Three bosons on a ring with two barriers

Three bosons (ħ = m = 1) move in the continuum on a ring of circumference 10, with −5 ≤ x ≤ 5, in the potential v(x) = 2χ[−1.25, −0.75] + 2χ[0.75, 1.25], where χ is 1 on its interval and 0 elsewhere. They have the softened dipolar repulsion w(r) = 1/(r² + 1)^(3/2) along the chord r = (10/π)|sin(πΔx/10)|. E is the lowest level without flux. What does a flux Φ of half a quantum do?

Bounds, including those on w and one-particle levels, are rounded outwards (lower ones down, upper ones up). Gaps come from the printed numbers.

The lowest one-particle levels are:
Φ | orbital | free wavenumber | energy to first order in v | certified at least
0 | 1 | 0 | 0 + 0.200 | 0.062
0 | 2, 3 | ±(1/5)π | 0.197 + 0.200 ± 0.061 | 0.267, 0.474
0 | 4, 5 | ±(2/5)π | 0.790 + 0.200 ± 0.151 | 0.861, 1.039
½ | 1, 2 | ±(1/10)π | 0.049 + 0.200 ± 0.161 | 0.067, 0.240
Dropping w gives E ≥ 3 × 0.062 = 0.186, and w ≥ w(10/π) ≥ 0.026 for each of three pairs raises that to 0.264.

A preliminary trial state gives E ≤ 0.8. Bazley's inequality w ≥ P[P(w + c)⁻¹P]⁻¹P − c holds for any projection P and shift c > 0. If P keeps the orbital products with energy under the cutoff 0.8 + 3c, all others stay at or above 0.8, and a finite matrix gives the bound. Projected singly, the pairs in the orbitals (1,1,1), even or odd under exchange, would trade means for harmonic means:
pair | number | ⟨w⟩ | 1/⟨1/(w + 0.05)⟩ − 0.05
(1,1) even | 3 | 0.308 | 0.125
First order is about 0.186 + 3 × 0.308 ≈ 1.110. The cutoff 0.95 keeps six states and gives 0.641. The best trial state's main configurations in the first eight orbitals have these uncertified weights.
orbitals | energy | in that matrix's lowest state | in the best trial state
(1,1,1) | 3 × 0.062 = 0.186 | 0.7743 | 0.6305
(1,1,3) | 2 × 0.062 + 0.474 = 0.598 | 0.1408 | 0.2200
(1,2,2) | 0.062 + 2 × 0.267 = 0.596 | 0.0849 | 0.1187
(2,2,4) | 2 × 0.267 + 0.861 = 1.395 | left out | 0.0081
(2,3,5) | 0.267 + 0.474 + 1.039 = 1.780 | left out | 0.0053
(3,3,3) | 3 × 0.474 = 1.422 | left out | 0.0035
(1,4,4) | 0.062 + 2 × 0.861 = 1.784 | left out | 0.0027
all others | – | under 0.0005 | 0.0112

Rayleigh–Ritz gives upper bounds, and gaps are relative to w's effect, 0.610.
c | cutoff | states | lower | upper | gap | time
0.05 | 0.95 | 6 | 0.64 | 0.85 | 34% | 20 ms
0.3 | 1.7 | 19 | 0.759 | 0.826 | 11% | 20 ms
1 | 3.8 | 66 | 0.7925 | 0.7977 | 0.85% | 30 ms
2 | 6.8 | 159 | 0.7954 | 0.7966 | 0.20% | 40 ms
5 | 15.8 | 564 | 0.796144 | 0.796239 | 0.016% | 0.12 s
10 | 30.8 | 1501 | 0.796161 | 0.796233 | 0.012% | 1.1 s
At the fixed cutoff 15.8, c = 0.25 gives 0.795957, c = 2.5 gives 0.796123, c = 5 gives 0.796144 and c = 5.5 gives only the omitted states' 15.8 − 3 × 5.5 = −0.7. Altogether 0.796161 ≤ E ≤ 0.796233.

The same method encloses the other state.
state | bound without w | main orbitals and weight | lower | upper | minus E
lowest level at Φ = ½ | 0.201 | (1,1,1), 64% | 0.857172 | 0.857213 | [0.060939, 0.061052]
The flux raises the ground state by between 0.060939 and 0.061052.

Other repulsions give:
w | ground state at Φ = 0 | at Φ = ½ | shift
0.1/(r² + 1)^(3/2) | [0.27619, 0.27622] | [0.29374, 0.29376] | [0.01752, 0.01757]
0.25/(r² + 1)^(3/2) | [0.39150, 0.39155] | [0.41614, 0.41618] | [0.02459, 0.02468]
0.5/(r² + 1)^(3/2) | [0.55116, 0.55123] | [0.58815, 0.58821] | [0.03692, 0.03705]
1.5/(r² + 1)^(3/2) | [0.98426, 0.98438] | [1.06738, 1.06747] | [0.08300, 0.08321]